Quantum bond vibrations in a C₂₀H₁₄⁺ skeleton with one five-membered ring, one six-membered ring, one seven-membered ring and one eight-membered ring

In a Su–Schrieffer–Heeger model without Coulomb terms, 19 π electrons in all, each of spin ½, move on 20 carbon atoms, bonded along 1–2–3–4–5–6–7–8–9–10–11–12–13–14–15–16–17–1, 3–14, 5–12, 9–20–19–18–10. The one-electron matrix h has −t on each of the 23 bonds, and each t is the coordinate of its own untruncated oscillator, with the potential (t − 1)²/κ and the quantum ω. In units of an unstrained bond's hopping, κ = 1 and ω = 0.1. Enclose the ground energy E, counted from the free oscillators' zero-point energy.

Bounds are rounded outwards (lower ones down, upper ones up), and both terms of a bond's energy are rounded so as to lower it. The tables' gaps come from the printed numbers.

At t = 1, det(x + h) = x(x² − 2)(x¹⁷ − 21x¹⁵ + 179x¹³ − 2x¹² − 799x¹¹ + 26x¹⁰ + 2008x⁹ − 118x⁸ − 2837x⁷ + 222x⁶ + 2124x⁵ − 150x⁴ − 745x³ + 10x² + 94x + 10). The occupied Hückel levels are −2.433, −2.231, −1.872, −1.612, −1.414, −1.351, −1.061, −0.761, −0.644, 0, the last singly, which before rounding give −26.761. A Lewis structure that doubles 1–17, 2–3, 4–5, 6–7, 8–9, 10–18, 11–12, 13–14, 15–16, at t = 2, gives E ≤ −9·3 = −27.

At any geometry the electrons' energy is at least −tr|X| − μ, with X = h − μ, and tr|X| ≤ tr(A + XA⁻¹X)/2 for every matrix A > 0. That is quadratic in the t's, so H lies above a set of softened harmonic oscillators. For μ = 0 and a diagonal A, each atom adds −A/2. A bond gains −ct², with c the mean of 1/A on its two atoms, and its ground energy is −c/(1 − κc) + (ω/2)(√(1 − κc) − 1).
A = 2.5, as in McClelland's bound, gives E ≥ −20·1.25 − 23(0.6667 + 0.0113) = −40.594. Better, take A = 2.4 on the 14 atoms with two bonds and 2.8 on the six atoms with three bonds:
eight bonds of type 2–2: c = 5/12, 1 − κc = 7/12, energy −0.7143 − 0.0119
twelve bonds of type 2–3: c = 65/168, 1 − κc = 103/168, energy −0.6311 − 0.0109
three bonds of type 3–3: c = 5/14, 1 − κc = 9/14, energy −0.5556 − 0.01
So E ≥ −(14·2.4 + 6·2.8)/2 − 8·0.7262 − 12·0.642 − 3·0.5656 = −40.4104.

From above, relaxing the bonds to t = 1 + κp, with p the bond order, moves the levels to −3.78, −3.48, −2.96, −2.63, −2.29, −2.13, −1.72, −1.28, −1.13, 0, at an elastic cost of 8.038. From the unrounded levels, that determinant gives E ≤ −34.745, and mixing in states with one phonon and one electron–hole pair gives E ≤ −34.855 (30 ms). The tables give upper minus lower bound relative to the upper bound's gain over Hückel, here 8.094. The choice A = |X|, with μ at the Fermi level, makes the inequality exact at one geometry, but here μ lies on the half-filled level, so |X| is singular. The first two rows are worked above, and the last bound is a separate certificate with a full matrix A.
A | E ≥ | gap
a number | −40.594 | 71%
by number of bonds | −40.4104 | 69%
optimized (50 ms) | −35.507 | 8.1%

The optimized A leaves frequencies of 0.17 to 0.80 times ω. Against the determinant it loses 0.762, 33% of that in the potential's minimum and 67% in zero-point energy, while the phonon admixture gains 0.110. Uncertified:
bonds | relaxed t | mean t in the lower bound
1–2, 18–19 | 1.69 | 1.68
1–17, 16–17, 19–20 | 1.62 | 1.61
2–3, 14–15 | 1.54 | 1.53
3–4 | 1.56 | 1.57
3–14 | 1.49 | 1.47
4–5, 12–13 | 1.68 | 1.65
5–6 | 1.43 | 1.45
5–12 | 1.45 | 1.44
6–7 | 1.76 | 1.72
7–8 | 1.53 | 1.56
8–9 | 1.65 | 1.61
9–10 | 1.29 | 1.32
9–20 | 1.59 | 1.59
10–11 | 1.73 | 1.68
10–18 | 1.52 | 1.52
11–12 | 1.44 | 1.47
13–14 | 1.55 | 1.57
15–16 | 1.68 | 1.68

one change | range of relaxed t | E ≥, optimized A | E ≤ | gap
ω = 0.03 | as above | −35.133 | −34.781 | 4.4%
ω = 0.3 | as above | −36.430 | −35.033 | 17%
ω = 0.5 | as above | −37.247 | −35.179 | 25%
ω = 1 | as above | −39.079 | −35.464 | 42%
κ = 0.1 | 1.04 to 1.07 | −27.693 | −27.572 | 15%
κ = 0.2 | 1.07 to 1.14 | −28.577 | −28.382 | 12%
κ = 0.3 | 1.10 to 1.22 | −29.452 | −29.191 | 11%
κ = 1.2 | 1.33 to 1.93 | −37.245 | −36.477 | 7.9%
κ = 1.5 | 1.40 to 2.24 | −39.879 | −38.919 | 7.9%